The best order of 7 unequal ions in a linear harmonic trap

7 classical particles move on the x axis: 2 of kind A (charge q = 1, trap energy 0.5x² − 0.2x), 3 of kind B (charge q = 2, trap energy x²), 1 of kind C (charge q = 3, trap energy 1.5x² + 0.3x) and 1 of kind D (charge q = 3, trap energy 1.5x² − 1.5x). A pair at distance r adds qq′/r. Find the order in the ground state, and enclose its energy E₀.

Bounds, including the cost of other orders, are rounded outwards (lower ones down, upper ones up), and the closest rival's energy down and its slack up. Percentages come from the printed bounds.

In a fixed order each pair energy is convex in x′ − x, so it lies above its tangent at trial positions, a constant force qq′/r². The particles then decouple. With G the net force on one from the others and the linear term, minimizing kx²/2 − Gx, where k = q, gives E ≥ E_trial − Σ (kx − G)²/(2k) for that whole order. Take BCBBADA at −2.71, −1.46, −0.39, 0.51, 1.26, 2.19, 3.33. For each later particle, a row gives the distance, the pair energy and the force on that particle.
B₁ | 1.25, 4.8, 3.84 | 2.32, 1.72414, 0.743 | 3.22, 1.24224, 0.386 | 3.97, 0.50378, 0.127 | 4.9, 1.22449, 0.25 | 6.04, 0.33113, 0.055
C₂ | 1.07, 5.60748, 5.241 | 1.97, 3.04569, 1.546 | 2.72, 1.10294, 0.405 | 3.65, 2.46575, 0.676 | 4.79, 0.6263, 0.131
B₃ | 0.9, 4.44444, 4.938 | 1.65, 1.21212, 0.735 | 2.58, 2.32558, 0.901 | 3.72, 0.53763, 0.145
B₄ | 0.75, 2.66667, 3.556 | 1.68, 3.57143, 2.126 | 2.82, 0.70922, 0.251
A₅ | 0.93, 3.22581, 3.469 | 2.07, 0.48309, 0.233
D₆ | 1.14, 2.63158, 2.308
particle | G | kx | slack
B₁ | −5.401 | −5.42 | 9.0×10⁻⁵
C₂ | −4.459 | −4.38 | 0.0010
B₃ | −0.735 | −0.78 | 0.00051
B₄ | 0.937 | 1.02 | 0.0017
A₅ | 1.321 | 1.26 | 0.0019
D₆ | 6.614 | 6.57 | 0.00032
A₇ | 3.323 | 3.33 | 2.5×10⁻⁵
The rows' pair energies sum to 9.82578 + 12.84816 + 8.51977 + 6.94732 + 3.7089 + 2.63158, and the trap adds 19.84510. The minimum for BCBBADA is therefore in [64.3210, 64.3267].

trial for BCBBADA | lower | upper | gap/E₀
equal spacing 1 from −2.6, matched to the equilibrium | 57.7 | 65.4 | 12%
equilibrium rounded to 0.1 | 63.90 | 64.36 | 0.72%
equilibrium rounded to 0.01 | 64.3210 | 64.3267 | 0.0089%
equilibrium rounded to 0.001 | 64.326109 | 64.326199 | 0.00014%

The closest rival, BBCBADA, taken at −2.74, −1.65, −0.57, 0.48, 1.25, 2.18, 3.32, has the unbalanced forces 0.025, −0.087, 0.092, 0.052, −0.11, 0.043, 0.003, so it can't go below its energy less its slack, 64.4118 − 0.0105 = 64.4013. Certifying all 420 orders at their equilibria, in interval arithmetic, took 0.7 s. The table has the lowest 14 and the highest two.
rank | order | spacings | E, at least
1 | BCBBADA | 1.25, 1.07, 0.90, 0.76, 0.93, 1.14 | 64.326193
2 | BBCBADA | 1.09, 1.09, 1.05, 0.76, 0.94, 1.14 | 64.4112
3 | BCBBDAA | 1.25, 1.08, 0.91, 1.11, 0.98, 0.78 | 64.438
4 | CBBBADA | 1.18, 0.92, 0.89, 0.75, 0.93, 1.14 | 64.463
5 | BCBBAAD | 1.24, 1.07, 0.89, 0.73, 0.59, 0.97 | 64.529
6 | BBCBDAA | 1.09, 1.09, 1.07, 1.12, 0.98, 0.78 | 64.536
7 | CBBBDAA | 1.18, 0.92, 0.90, 1.10, 0.97, 0.78 | 64.569
8 | BBCBAAD | 1.08, 1.08, 1.04, 0.74, 0.60, 0.98 | 64.606
9 | BCBABDA | 1.25, 1.07, 0.72, 0.72, 1.14, 1.14 | 64.615
10 | BBBCADA | 1.08, 0.94, 1.03, 0.91, 0.95, 1.14 | 64.647
11 | CBBBAAD | 1.18, 0.91, 0.88, 0.73, 0.59, 0.97 | 64.671
12 | BBCABDA | 1.08, 1.08, 0.86, 0.73, 1.15, 1.15 | 64.673
13 | BCBABAD | 1.24, 1.06, 0.71, 0.70, 0.77, 0.99 | 64.754
14 | CBBABDA | 1.18, 0.91, 0.71, 0.71, 1.14, 1.14 | 64.757
419 | DABABBC | 0.87, 0.70, 0.67, 0.66, 0.86, 1.11 | 74.76
420 | DAABBBC | 0.86, 0.54, 0.66, 0.83, 0.87, 1.11 | 74.93
The first equilibrium's energy is at most 64.326194. So 64.326193 ≤ E₀ ≤ 64.326194, and the ground state is BCBBADA. Any other order costs at least 0.085 more, about 0.13% of E₀.